A sum of squares for the Ising model in a tilted field on an infinite comb

Each site has a spin ½ with Pauli matrices X, Y, Z, and a string is a product of these. H is the sum of h over all shifts of the site numbers by multiples of 2. Enclose the ground-state energy per cell, e₀, for
  (a) h = 4Z₁Z₂ + 4Z₁Z₃ − 3X₁ − 3X₂ − Z₁ − Z₂
  (b) h = Z₁Z₂ − Z₁Z₃ − 3X₁ − 4X₂ − Z₁ − Z₂

Bounds are rounded outwards (lower ones down, upper ones up). Unless stated otherwise, percentages come from the rounded numbers as printed.

(a) Giving each term its own lowest eigenvalue, e₀ ≥ −16. The aim is to write the energy as a constant plus squares A†A, whose means cannot be negative. H is unchanged by shifts. Average the ground state over them, and write ≃ between operators that then have equal means. In A†A, two strings with real coefficients leave a cross term only if they commute, and a relative factor i reverses that. Take
  A₁ = 8 + 7Z₁Z₃ − 3X₁ − 2iY₃Z₅ − Z₁Z₄
    A₁†A₁ = 127 + 112Z₁Z₃ − 48X₁ − 16Z₁Z₄ − 28Z₁X₃Z₅ − 14Z₃Z₄ ≃ 127 + 112Z₁Z₃ − 48X₁ − 16Z₁Z₄ − 28Z₁X₃Z₅ − 14Z₁Z₂
  A₂ = 12 + 7Z₃Z₅ − 11X₃ − iY₃ + 4iZ₁Y₃ + 4iY₃Z₄
    A₂†A₂ = 347 + 168Z₃Z₅ − 264X₃ − 14X₃Z₅ + 56Z₁X₃Z₅ + 56X₃Z₄Z₅ − 22Z₃ + 88Z₁Z₃ + 88Z₃Z₄ − 8Z₁ − 8Z₄ + 32Z₁Z₄ ≃ 347 + 256Z₁Z₃ − 264X₁ − 14X₁Z₃ + 56Z₁X₃Z₅ + 56X₁Z₂Z₃ − 30Z₁ + 88Z₁Z₂ − 8Z₂ + 32Z₁Z₄
  A₃ = 7 + 10Z₁Z₂ − 2Z₁ − 6iZ₁Y₂ − iY₁Z₃
    A₃†A₃ = 190 + 140Z₁Z₂ − 28Z₁ − 40Z₂ − 120X₂ − 20X₁Z₂Z₃ + 4X₁Z₃
Let W = 2A₁†A₁ + A₂†A₂ + 3A₃†A₃, and compare it with the energy term by term:
operator | coefficient in W | in 120h
Z₁Z₂ | 2·(−14) + 88 + 3·140 = 480 | 480
Z₁Z₃ | 2·112 + 256 = 480 | 480
X₁ | 2·(−48) − 264 = −360 | −360
X₂ | 3·(−120) = −360 | −360
Z₁ | −30 + 3·(−28) = −114 | −120
Z₂ | −8 + 3·(−40) = −128 | −120
Z₁Z₄ | 2·(−16) + 32 = 0 | 0
Z₁X₃Z₅ | 2·(−28) + 56 = 0 | 0
X₁Z₃ | −14 + 3·4 = −2 | 0
X₁Z₂Z₃ | 56 + 3·(−20) = −4 | 0
1 | 2·127 + 347 + 3·190 = 1171 | 0
So 120h ≃ W − 1171 − 6Z₁ + 8Z₂ + 2X₁Z₃ + 4X₁Z₂Z₃. As ⟨W⟩ ≥ 0 and no string's mean exceeds 1 in size, e₀ ≥ (−1171 − 6 − 8 − 2 − 4)/120 = −9.925.

For an upper bound, take these blocks side by side (unnormalized, with Z = 1 on ↑), repeated every four sites:
  |↑↑⟩ + |↑↓⟩ + 7|↓↑⟩ + 2|↓↓⟩ on sites 1 and 2, with ⟨X₁⟩ = 18/55, ⟨Z₁⟩ = −51/55, ⟨X₂⟩ = 6/11, ⟨Z₂⟩ = 9/11, ⟨Z₁Z₂⟩ = −9/11
  3|↑↑⟩ + 7|↑↓⟩ + |↓↑⟩ + |↓↓⟩ on sites 3 and 4, with ⟨X₃⟩ = 1/3, ⟨Z₃⟩ = 14/15, ⟨X₄⟩ = 11/15, ⟨Z₄⟩ = ⟨Z₃Z₄⟩ = −2/3
A term's mean is the product of its parts' means in the blocks. The terms of h and of its shift by 2 give e₀ ≤ [4·(−9/11) + 4·(−51/55)·(14/15) − 3·(18/55) − 3·(6/11) + 51/55 − 9/11 + 4·(−2/3) + 4·(14/15)·(−51/55) − 3·(1/3) − 3·(11/15) − 14/15 + 2/3]/2 = −7771/825 ≤ −9.4193.

Hence −9.925 ≤ e₀ ≤ −9.4193, a gap of 5.4% of the trial energy's depth below the spectrum's mean (at 0). A ring of 12 sites gives −9.472 (uncertified). Of the unrounded lower bound's slack in that ring, in shares rounded to add up, the squares in turn hold 11%, 31%, 19%, and the leftover terms 39%.

(b) Term by term, e₀ ≥ −11. Average as before. Take
  A₁ = 4 − Z₁Z₃ − 3X₃ − Z₃
    A₁² = 27 − 8Z₁Z₃ − 24X₃ − 8Z₃ + 2Z₁ ≃ 27 − 8Z₁Z₃ − 24X₁ − 6Z₁
  A₂ = 4 + Z₁Z₂ − 4X₂ − Z₂
    A₂² = 34 + 8Z₁Z₂ − 32X₂ − 8Z₂ − 2Z₁
Let W = A₁² + A₂²:
operator | in W | in 8h
Z₁Z₂ | 8 | 8
Z₁Z₃ | −8 | −8
X₁ | −24 | −24
X₂ | −32 | −32
Z₁ | −6 − 2 = −8 | −8
Z₂ | −8 | −8
1 | 27 + 34 = 61 | 0
So 8h ≃ W − 61. As ⟨W⟩ ≥ 0, e₀ ≥ −61/8 = −7.625.

For an upper bound, take the state, repeated every two sites:
  6|↑↑⟩ + 6|↑↓⟩ + 4|↓↑⟩ + 3|↓↓⟩ on sites 1 and 2, with ⟨X₁⟩ = 84/97, ⟨Z₁⟩ = 47/97, ⟨X₂⟩ = 96/97, ⟨Z₂⟩ = 7/97, ⟨Z₁Z₂⟩ = −7/97
This gives ⟨h⟩ = −7/97 − (47/97)·(47/97) − 3·(84/97) − 4·(96/97) − 47/97 − 7/97 ≤ −7.4203.

Hence −7.625 ≤ e₀ ≤ −7.4203, a gap of 2.8% of the trial energy's depth below the spectrum's mean (at 0). A ring of 12 sites gives −7.473. The squares hold 84%, 16%.